Cluster expansion of a lattice gas on the strained kagome lattice: how to share the energy among clusters

The infinite strained kagome lattice has sites (1,−1), (1,1) of type A and (2,0) of type B, repeated with periods (4,0) and (2,2), with metric R² = x² + 4y². Each site has an occupation n = 0 or 1, and H = Σ V nᵢnⱼ + Σ W nᵢnⱼnₖ − Σ μ nᵢ, counting each pair once, with couplings labelled by symmetry class. W₁ acts on every image of the triangle (−1,1), (1,1), (0,2) (2/3 per site). W₂ acts on every image of the triangle (2,0), (−1,1), (1,1) (4/3 per site).

class | R² | example | pairs per site
1 | 4 | (−1,1) to (1,1), A–A | 2/3
2 | 5 | (1,1) to (2,0), A–B | 4/3

Bound the ground-state energy per site, E₀, for (V₁, V₂, W₁, W₂, μ) = (5, 2, 1, −1, 5), (6, 3, −2, −1, 5) and (4, 4, −2, −1, 7).

With spatial averages θ = ⟨n⟩, P = ⟨nᵢnⱼ⟩ and T = ⟨nᵢnⱼnₖ⟩, the energy per site is E = (2/3)V₁P₁ + (4/3)V₂P₂ + (2/3)W₁T₁ + (4/3)W₂T₂ − (2/3)μθ_A − (1/3)μθ_B. If a cluster's energy ε averages to E over its symmetry images, then E₀ ≥ min ε. Equal shares divide each coefficient by the number of such terms in the cluster. Optimized shares, from a linear program, move weight between terms that are congruent under the lattice's symmetries. Consistent marginals also allow differences of congruent products that are not in H, which average to zero too. Every bound is checked exactly on all states. The clusters need not be nested, and a site's letter also stands for its value.

sites | cluster | terms in θ_A, θ_B, P₁, P₂, T₁, T₂ | states up to symmetry
5 | a (2,0), b (−1,1), c (1,1), d (3,1), e (0,2) | 3, 2, 2, 4, 2, 2 | 20
7 | a (−2,0), b (2,0), c (−3,1), d (−1,1), e (1,1), f (3,1), g (0,2) | 4, 3, 3, 6, 3, 4 | 72
10 | a (−3,−1), b (−1,−1), c (1,−1), d (3,−1), e (−2,0), f (2,0), g (−3,1), k (−1,1), l (1,1), m (3,1) | 8, 2, 6, 8, 4, 4 | 288
12 | a (0,−2), b (−3,−1), c (−1,−1), d (1,−1), e (3,−1), f (−2,0), g (2,0), k (−3,1), l (−1,1), m (1,1), o (3,1), p (0,2) | 8, 4, 6, 12, 6, 8 | 1104

The 5-site cluster can be checked by hand. The table below lists its states up to symmetry, with their sums of the terms in θ_A, θ_B, P₁, P₂, T₁, T₂, and their energies.
For (5, 2, 1, −1, 5), equal shares for (θ_A, θ_B, P₁, P₂, T₁, T₂) are (−10/9, −5/6, 5/3, 2/3, 1/3, −2/3), which gives ε₁ ≥ −23/9. Adding (1/9)(b + d) − (2/9)c − (1/6)(ac + ce) + (1/6)(ad + be), which averages to 0, gives ε₁′ ≥ −2.
For (6, 3, −2, −1, 5), equal shares are (−10/9, −5/6, 2, 1, −2/3, −2/3), which gives ε₂ ≥ −20/9. Adding (5/18)(b + d) − (5/9)c, which averages to 0, gives ε₂′ ≥ −5/3.
For (4, 4, −2, −1, 7), equal shares are (−14/9, −7/6, 4/3, 4/3, −2/3, −2/3), which gives ε₃ ≥ −28/9. Adding (1/3)(b + d) − (2/3)c + (1/6)(ac + ce) − (1/6)(ad + be), which averages to 0, gives ε₃′ ≥ −22/9.

abcde | sums of its terms | 18ε₁ | 6ε₁′ | 18ε₂ | 6ε₂′ | 18ε₃ | 18ε₃′
00000 | 0, 0, 0, 0, 0, 0 | 0 | 0 | 0 | 0 | 0 | 0
00001 | 0, 1, 0, 0, 0, 0 | −15 | −5 | −15 | −5 | −21 | −21
00010 | 1, 0, 0, 0, 0, 0 | −20 | −6 | −20 | −5 | −28 | −22
00011 | 1, 1, 0, 0, 0, 0 | −35 | −11 | −35 | −10 | −49 | −43
00100 | 1, 0, 0, 0, 0, 0 | −20 | −8 | −20 | −10 | −28 | −40
00101 | 1, 1, 0, 1, 0, 0 | −23 | −10 | −17 | −9 | −25 | −34
00110 | 2, 0, 1, 0, 0, 0 | −10 | −4 | −4 | −3 | −32 | −38
00111 | 2, 1, 1, 1, 0, 1 | −25 | −10 | −13 | −6 | −41 | −44
01001 | 1, 1, 0, 1, 0, 0 | −23 | −6 | −17 | −4 | −25 | −22
01010 | 2, 0, 0, 0, 0, 0 | −40 | −12 | −40 | −10 | −56 | −44
01011 | 2, 1, 0, 1, 0, 0 | −43 | −12 | −37 | −9 | −53 | −44
01101 | 2, 1, 1, 2, 1, 0 | 5 | 1 | 5 | 0 | −17 | −23
01110 | 3, 0, 2, 0, 0, 0 | 0 | 0 | 12 | 4 | −36 | −36
01111 | 3, 1, 2, 2, 1, 1 | 3 | 1 | 9 | 3 | −33 | −33
10001 | 0, 2, 0, 0, 0, 0 | −30 | −10 | −30 | −10 | −42 | −42
10011 | 1, 2, 0, 1, 0, 0 | −38 | −11 | −32 | −9 | −46 | −43
10101 | 1, 2, 0, 2, 0, 0 | −26 | −12 | −14 | −8 | −22 | −28
10111 | 2, 2, 1, 3, 1, 1 | −10 | −5 | −4 | −3 | −26 | −29
11011 | 2, 2, 0, 2, 0, 0 | −46 | −12 | −34 | −8 | −50 | −44
11111 | 3, 2, 2, 4, 2, 2 | 6 | 2 | 6 | 2 | −30 | −30

For (5, 2, 1, −1, 5), take vacancies only where x − y ≡ 0 mod 4 (3-site cell). Its moments (θ_A, θ_B, P₁, P₂, T₁, T₂) are (1/2, 1, 0, 1/2, 0, 0), so E₀ ≤ −2. The table gives a lowest state of each cluster under equal shares, and its lower bounds. Gaps, in brackets, are relative to the ordering energy (a uniformly random configuration’s energy minus this one’s), −13/12 + 2 = 11/12. Consistent marginals gain nothing over optimized shares on these clusters.

sites | lowest state | equal | optimized
5 | 11011 | −23/9 (61%) | −2
7 | 1110011 | −22/9 (48%) | −2
10 | 0110110110 | −20/9 (24%) | −2
12 | 110010010011 | −5/2 (55%) | −2

So E₀ = −2. On 5 sites equal shares pick 11011, which, averaged over the cluster's symmetries, gives ⟨ad⟩ = 1 but ⟨ac⟩ = 0, although these are congruent.

For (6, 3, −2, −1, 5), take particles only where x − y ≡ 0 mod 4 (3-site cell). Its moments are (1/2, 0, 0, 0, 0, 0), so E₀ ≤ −5/3. Gaps, in brackets, are relative to the ordering energy, −5/6 + 5/3 = 5/6. Consistent marginals gain nothing over optimized shares on these clusters. An entry “same” repeats the bound to its left.

sites | lowest state | equal | optimized
5 | 01010 | −20/9 (67%) | −5/3
7 | 0010011 | −20/9 (67%) | −5/3
10 | 0000110000 | −5/3 | same
12 | 110010010011 | −5/2 (100%) | −5/3

So E₀ = −5/3. On 5 sites equal shares pick 01010, which gives ⟨c⟩ = 0 but ⟨b⟩ = 1.

For (4, 4, −2, −1, 7), take vacancies only where x ≡ 0 mod 3 (9-site cell). Its moments are (2/3, 2/3, 1/3, 1/3, 0, 1/3), so E₀ ≤ −22/9. Gaps, in brackets, are relative to the ordering energy, −11/6 + 22/9 = 11/18. Consistent marginals gain nothing over optimized shares on these clusters.

sites | lowest state | equal | optimized
5 | 01010 | −28/9 (109%) | −22/9
7 | 0010011 | −28/9 (109%) | −22/9
10 | 0011100011 | −47/18 (27%) | −22/9
12 | 110010010011 | −7/2 (173%) | −22/9

So E₀ = −22/9.

The linear programs for the two largest clusters took 0.1 s on 10 sites and 0.3 s on 12 sites.